Bazley's bounds for two particles on a 4-sphere, with dipolar repulsion

Two spin-½ fermions on the surface of a 4-sphere in ℝ⁵ have H = −½(∇₁² + ∇₂²) + V, with V = 20/r³ along the chord r, for unit radius. E is the lowest level of symmetry ¹Fᵉ, whose states are functions of r times (ζ₁z₂ − ζ₂z₁)(ζ₁² − ζ₂²), with ζ = x + iy.

Bounds are rounded outwards (lower ones down, upper ones up). Gaps come from the printed numbers.

Write the state as f(r) times the free state with orbital momenta 1 and 3. On f, H = 11 + K + V, and means ⟨…⟩ have the weight r⁷(4 − r²)³ on [0, 2]. Here Krᵏ = ¼k(k + 14) rᵏ − k(k + 6) rᵏ⁻², so Kr² = −16 + 8r² and Kr⁴ = −40r² + 18r⁴. ⟨Krᵏ⟩ = 0 and ⟨r⟩ = 1792/1287 give ⟨r⁻³⟩ = 16/33, ⟨r⁻¹⟩ = 320/429, ⟨r²⟩ = 2, ⟨r³⟩ = 7168/2431, ⟨r⁴⟩ = 40/9, ⟨r⁵⟩ = 28672/4199, ⟨r⁶⟩ = 32/3, ⟨r⁷⟩ = 16384/969, ⟨r⁸⟩ = 896/33, ⟨r⁹⟩ = 327680/7429 and ⟨r¹¹⟩ = 262144/2185.

K has eigenfunctions f₀ = 1, f₁ = 1 − (1/2)r² and f₂ = 1 − (9/8)r² + (9/32)r⁴, at 0, 8 and 18, and ⟨f₁²⟩ = ⟨1 − r² + (1/4)r⁴⟩ = 1 − 2 + 10/9 = 1/9 and ⟨f₂²⟩ = ⟨1 − (9/4)r² + (117/64)r⁴ − (81/128)r⁶ + (81/1024)r⁸⟩ = 1 − 9/2 + 65/8 − 27/4 + 189/88 = 1/44. If P projects on the first n, Schwarz's inequality gives Bazley's V ≥ P(PV⁻¹P)⁻¹P. K plus this smaller operator is an n × n matrix with all other levels untouched, so its levels are lower bounds. V⁻¹ = r³/20 needs
⟨f₀|r³|f₀⟩ = ⟨r³⟩ = 7168/2431
⟨f₀|r³|f₁⟩ = ⟨r³ − (1/2)r⁵⟩ = 7168/2431 − 14336/4199 = −21504/46189
⟨f₁|r³|f₁⟩ = ⟨r³ − r⁵ + (1/4)r⁷⟩ = 7168/2431 − 28672/4199 + 4096/969 = 48128/138567
⟨f₀|r³|f₂⟩ = ⟨r³ − (9/8)r⁵ + (9/32)r⁷⟩ = 7168/2431 − 32256/4199 + 1536/323 = 1024/46189
⟨f₁|r³|f₂⟩ = ⟨r³ − (13/8)r⁵ + (27/32)r⁷ − (9/64)r⁹⟩ = 7168/2431 − 3584/323 + 4608/323 − 46080/7429 = −89088/1062347
⟨f₂|r³|f₂⟩ = ⟨r³ − (9/4)r⁵ + (117/64)r⁷ − (81/128)r⁹ + (81/1024)r¹¹⟩ = 7168/2431 − 64512/4199 + 9984/323 − 207360/7429 + 20736/2185 = 388096/5311735.
Normalized, V⁻¹ ≈ [[0.1474, −0.06983, 0.007353], [−0.06983, 0.1563, −0.08344], [0.007353, −0.08344, 0.1607]], which is inverted before rounding.
n = 1 gives the level 20/(7168/2431) ≈ 6.783 < 8, so E − 11 ≥ 6.782.
For n = 2, inverting and adding K gives [[8.6039, 3.8443], [3.8443, 16.1157]], with lowest eigenvalue 12.3598 − √(3.7559² + 3.8443²) ≈ 6.985 < 18, so E − 11 ≥ 6.985.
For n = 3, inverting and adding K gives [[9.215, 5.384, 2.374], [5.384, 19.997, 5.981], [2.374, 5.981, 27.217]], with lowest eigenvalue 6.986 < 30, so E − 11 ≥ 6.986.

From above, ⟨1/r³ − (1/2)/r⟩ = 16/33 − 160/429 = 16/143 and ⟨1/r³ − 1/r + (1/4)r⟩ = 16/33 − 320/429 + 448/1287 = 112/1287 give the Ritz matrix [[9.697, 6.713], [6.713, 23.664]], with lowest eigenvalue 16.6805 − √(6.9835² + 6.713²) ≈ 6.994. Here are the bounds on E − 11, with gaps relative to V's shift of this level, about 6.99.
n | lower | upper | gap
1 | 6.782 | 9.697 | 42%
2 | 6.9852 | 6.9936 | 0.12%
4 | 6.9871 | 6.9882 | 0.016%
8 | 6.9876141 | 6.9876186 | 6.4×10⁻⁵%
16 | 6.9876172215 | 6.9876172242 | 3.9×10⁻⁸%
Altogether 17.9876172215 ≤ E ≤ 17.9876172242.